The best shape of cluster for the Kondo lattice model on the square lattice with flux π at n = 1

Spin-½ electrons move on an infinite two-dimensional lattice with sites A and B in each cell. Each site i also has a localized spin ½, labelled i′. Each cell's bonds, with the far end's cell offset in brackets, are of two types:
  α: A–B, B–A(1,0), with t = 1
  β: A–A(0,1), with t = 1; B–B(0,1), with t = −1
Each site has four bonds.

  H = −Σ_bonds t T_ij + Σ_sites J_K S_i·S_i′,

with T_ij = Σ_σ (c†_iσ c_jσ + h.c.) and S_i the spin at i. Here J_K = 1. There is n = 1 electron per site, and e is the ground-state energy per site.

Which of these clusters of five sites gives the highest lower bound on e? Sites are named by position, so B10 is site B of cell (1,0).
  (a) A00 B00 A01 A10 B10
  (b) B00 A01 B01 B02 A11
  (c) A00 B00 A01 B01 A02
  (d) A00 B00 A01 B01 A10

Bounds are rounded outwards (lower ones down, upper ones up), and a tiny safety margin can shift even round values. Gaps come from the printed numbers.

Averaging a ground state over the lattice's symmetries keeps its energy and gives equivalent terms equal means. All sites are equivalent. Symmetries may change signs of c, so within a type a hopping on a bond of opposite t counts with a minus sign. So if a cluster operator h has the same total coefficient, for each type of term, as one cell of H, then 2e = ⟨h⟩, which is at least the lowest level λ of h over all sectors of particle number and Sᶻ. Particle–hole symmetry makes a chemical potential unnecessary. A cluster's means refer to the lowest state of h, or to a mixture if there are several. A cell has two α bonds and two β bonds, so with the sites numbered as listed, equal weights are:
cluster | bonds | shape | weight of a bond (α, β) | of a site
(a) | α 12 24 45, β 13 | path | 2/3, 2 | 2/5
(b) | α 23 35, β 13 34 | star | 1, 1 | 2/5
(c) | α 12 34, β 13 24 35 | 4-ring, one dangling site | 1, 2/3 | 2/5
(d) | α 12 25 34, β 13 24 | 4-ring, one dangling site | 2/3, 1 | 2/5

Upper bounds come from trial states. Uncorrelated sites, filled at random so as to minimize just the on-site terms, have energy −0.75. A Fermi sea among frozen local spins (hardly any net spin) gives e ≤ −1.9353. Separate strips holding 3/4 of the bonds, in matrix-product states of bond dimension 50, give e ≤ −1.7334. A gap is the distance from a lower bound to −1.9353, relative to the energy −0.75 + 1.9353 = 1.1853 gained over the uncorrelated sites.

N lists the particle numbers in one optimal mixture, with uncertified probabilities.
cluster | equal weights | optimized weights | gap | N | seconds
(a) | −3.1708 | −2.8498 | 77% | 4 (0.01), 5 (0.70), 6 (0.29) | 13
(b) | −2.3809 | −2.0610 | 11% | 2 (0.064), 3 (0.142), 4 (0.180), 5 (0.153), 6 (0.255), 7 (0.142), 8 (0.064) | 0.9
(c) | −2.7230 | −2.4969 | 47% | 4 (0.740), 5 (0.256), others (0.004) | 5
(d) | −2.7230 | −2.4969 | 47% | 4 (0.06), 5 (0.23), 6 (0.71) | 4

Cluster (b) is best either way. More bonds do not settle it: (c) has 5, against 4 in (b). Reweighting helps (a) most, by 0.3210.

The weights of (a) round to
  h = −1.71 T_12 − 0.18 T_24 − 0.11 T_45 − 2 T_13 + 1.87 S_1·S_1′ + 0.13 S_4·S_4′.
With 0, 1, 2, … electrons the lowest levels are about 0.00, −3.43, −5.34, −5.57, −5.700, −5.700, −5.700, −5.57, −5.34, −3.43, 0.00. The proved minimum gives e ≥ −5.6996/2 = −2.8498.

The weights of (c) round to
  h = −2 T_34 − T_13 − T_35 + 2 S_3·S_3′.
The levels are about 0.00, −3.31, −4.994, −4.994, −4.994, −4.994, −4.994, −4.994, −4.994, −3.31, 0.00. The proved minimum gives e ≥ −4.9938/2 = −2.4969.

For (b), h is the sum over rows of the coefficient times the average of the operators.
operators | equal share | mean at equal shares (uncertified) | optimized coefficient, rounded
S_i·S_i′, total 2:
  S_1·S_1′, S_4·S_4′ | 2/5 | −0.49 | 0
  S_2·S_2′, S_5·S_5′ | 2/5 | −0.49 | 0
  S_3·S_3′ | 1/5 | −0.04 | 2
The terms that leave no choice add −2(T_23 + T_35)/2 − 2(−T_13 − T_34)/2.
The levels are about 0.00, −2.89, −4.122, −4.122, −4.122, −4.122, −4.122, −4.122, −4.122, −2.89, 0.00. The proved minimum gives e ≥ −4.1220/2 = −2.0610. Equal weights let ⟨S_3·S_3′⟩ exceed ⟨S_2·S_2′⟩ by 0.45, and the optimum brings both to about −0.14.

The gap 0.1257 of (b) splits among the terms of H by the difference of their uncertified means (each T as on the first bond of its type):
term | coefficient per site | mean in the bound | in the best trial state | part of the gap
T_ij on α bonds | −1 | 0.9615 | 0.9489 | 0.013
T_ij on β bonds | −1 | 0.9615 | 0.9489 | 0.013
S_i·S_i′ | 1 | −0.1381 | −0.0377 | 0.100

Two shapes can share H, each adding its own λ. Pairing (b) with (c) gains nothing at this precision. No other pair was tried.

Result: −2.0610 ≤ e ≤ −1.9353, a gap of 11%. The lower bound comes from cluster (b), as worked above.

With J_K set to zero, the optimized bounds become (a) −2.8094, (b) −2.0001, (c) −2.4495 and (d) −2.4495, so the lead is unchanged.